Freezing one spin at a time: a lower bound for an 11-site piece of the triangular lattice in the Hubbard model

The sites, with one orbital each, lie on a triangular grid:

   1   2
 3       4   5   6
   7   8       9
    10  11

The 14 nearest-neighbour bonds are 1–2, 4–5–6, 7–8, 10–11, 1–3, 2–4, 3–7, 4–8, 5–9, 6–9, 7–10, 8–10 and 8–11. The Hamiltonian is H = −t Σ hᵢⱼ + U Σ nᵢ↑nᵢ↓, where hᵢⱼ = Σσ (c†ᵢσ cⱼσ + h.c.) hops along a bond. Here t = 1 and U = 6, so energies are in units of t.

We bound E₀, the lowest energy of this finite lattice model with 10 electrons, from below using only 11×11 matrices.

Bounds are rounded outwards (lower ones down, upper ones up), unless marked “about”. Gaps and percentages come from the printed numbers.

The one-electron levels are −2.842, −2.177, −1.541, −1.033, −0.150, 0.571, 1 (twice), 1.277, 1.656 and 2.240, so 10 free electrons close a shell below a gap of 0.721. Minimizing the one-body part and the interaction separately gives about −15.49. From above, the best determinant found, which breaks spin symmetry with |n↑ − n↓| up to 0.93, gives −5.521 and a Lanczos vector of spin 0 over 213,444 determinants gives E₀ ≤ −7.219, a correlation energy of 1.698.

Every multiplet has a state with five electrons of each spin. Write H = H↑ + H↓, where H↑ has the up spins' one-body terms and half of the interaction. The down electrons don't move in H↑ (a Falicov–Kimball model), so its minimum is found by freezing them on five sites, raising those by 3, and filling the lowest five levels. H↓ has the same minimum. There are 462 patterns, in 336 symmetry classes, and all were bounded in interval arithmetic in <0.01 s. These are the lowest eight and the highest two. A bond is cut if just one of its ends holds a frozen electron.

frozen on | equivalent patterns | bonds cut | moving electrons there | energy ≥
{2, 3, 5, 6, 10} | 2 | 10 | 0.58 | −4.2648
{2, 3, 6, 8, 10} | 2 | 11 | 0.61 | −4.2403
{2, 3, 6, 9, 10} | 1 | 9 | 0.59 | −4.1918
{2, 5, 6, 8, 10} | 2 | 10 | 0.65 | −4.1902
{3, 5, 6, 8, 10} | 2 | 10 | 0.64 | −4.1800
{2, 3, 5, 6, 8} | 2 | 11 | 0.61 | −4.1679
{3, 6, 8, 9, 10} | 1 | 9 | 0.63 | −4.1569
{2, 3, 5, 8, 10} | 1 | 12 | 0.66 | −4.1364
{1, 2, 3, 4, 11} | 1 | 5 | not unique | −2.5693
{1, 2, 3, 4, 7} | 1 | 4 | not unique | −2.2568

With {2, 3, 5, 6, 10} frozen, the filled levels are −2.298, −0.934, −0.635, −0.366 and −0.032, and the next is 1.561. Before rounding, the filled levels add up to the table's first energy, so E₀ ≥ 2×(−4.2648) = −8.5296. That closes 84% of the distance from −15.49 to the upper bound and leaves 77% of the correlation energy.

Nothing yet makes the frozen and the moving electrons share one density, as the two spins do at Sᶻ = 0 in any multiplet. Adding Σ wᵢ(nᵢ↑ − nᵢ↓) to H↑ and subtracting it from H↓ leaves H unchanged, and keeps the halves mirror images. A moving electron now pays wᵢ and a frozen one −wᵢ. The table gives mean densities per spin and site for the pattern above, each rounded on its own, and tuned values of w, with w₁ = 0.

equivalent sites | frozen | moving | trial state | w
1 | 0 | 0.86 | 0.49 | 0
2 | 1 | 0.11 | 0.49 | 0.04
3 | 1 | 0.12 | 0.49 | −0.04
4 | 0 | 0.78 | 0.48 | 0.19
5 | 1 | 0.14 | 0.43 | −0.02
6, 9 | 1/2 | 0.45 | 0.44 | −0.12
7 | 0 | 0.77 | 0.47 | 0.06
8 | 0 | 0.44 | 0.40 | 0.01
10 | 1 | 0.11 | 0.42 | −0.07
11 | 0 | 0.76 | 0.45 | −0.06

lowest patterns now | bonds cut | filled levels' sum ≥ | Σw over the pattern | energy ≥
{2, 3, 5, 6, 10} | 10 | −4.2344 | −0.21 | −4.0244
{2, 3, 6, 8, 10} | 11 | −4.2043 | −0.18 | −4.0243
{1, 4, 6, 7, 11} | 12 | −3.9542 | 0.07 | −4.0242
{1, 4, 5, 6, 10} | 9 | −4.0383 | −0.02 | −4.0183
{2, 3, 5, 8, 10} | 12 | −4.0977 | −0.08 | −4.0177
{2, 5, 6, 8, 10} | 10 | −4.1762 | −0.16 | −4.0162

So E₀ ≥ 2×(−4.0244) = −8.0488, and the gap shrinks by 37%, to 49% of the correlation energy. For other U and electron numbers N the same steps give:

U | N | a lowest pattern at w = 0 | bonds cut | E₀ ≥ | with tuned w | E₀ ≤ (determinant)
−4 | 10 | {1, 4, 6, 7, 11} | 12 | −28.718 | −28.264 | −26.221
0.5 | 10 | {5, 6, 8, 9, 10} | 6 | −14.595 | −14.379 | −14.311
2 | 10 | {2, 5, 6, 8, 10} | 10 | −12.234 | −11.763 | −10.813
4 | 10 | {2, 3, 5, 6, 10} | 10 | −9.970 | −9.518 | −7.258
8 | 10 | {2, 3, 5, 6, 10} | 10 | −7.558 | −7.061 | −4.546
16 | 10 | {2, 3, 5, 6, 10} | 10 | −5.713 | −5.326 | −3.104
6 | 4 | {1, 2} | 2 | −9.926 | −9.011 | −7.924
6 | 6 | {1, 3, 11} | 4 | −11.631 | −11.130 | −8.918
6 | 8 | {6, 9, 10, 11} | 5 | −11.097 | −10.541 | −7.794
6 | 12 | {1, 5, 6, 8, 9, 10} | 8 | −2.509 | −1.942 | 0.752
6 | 14 | {4, 5, 6, 7, 8, 9, 10} | 4 | 7.601 | 8.205 | 10.643
6 | 16 | {1, 2, 3, 4, 7, 8, 10, 11} | 1 | 20.169 | 20.964 | 22.204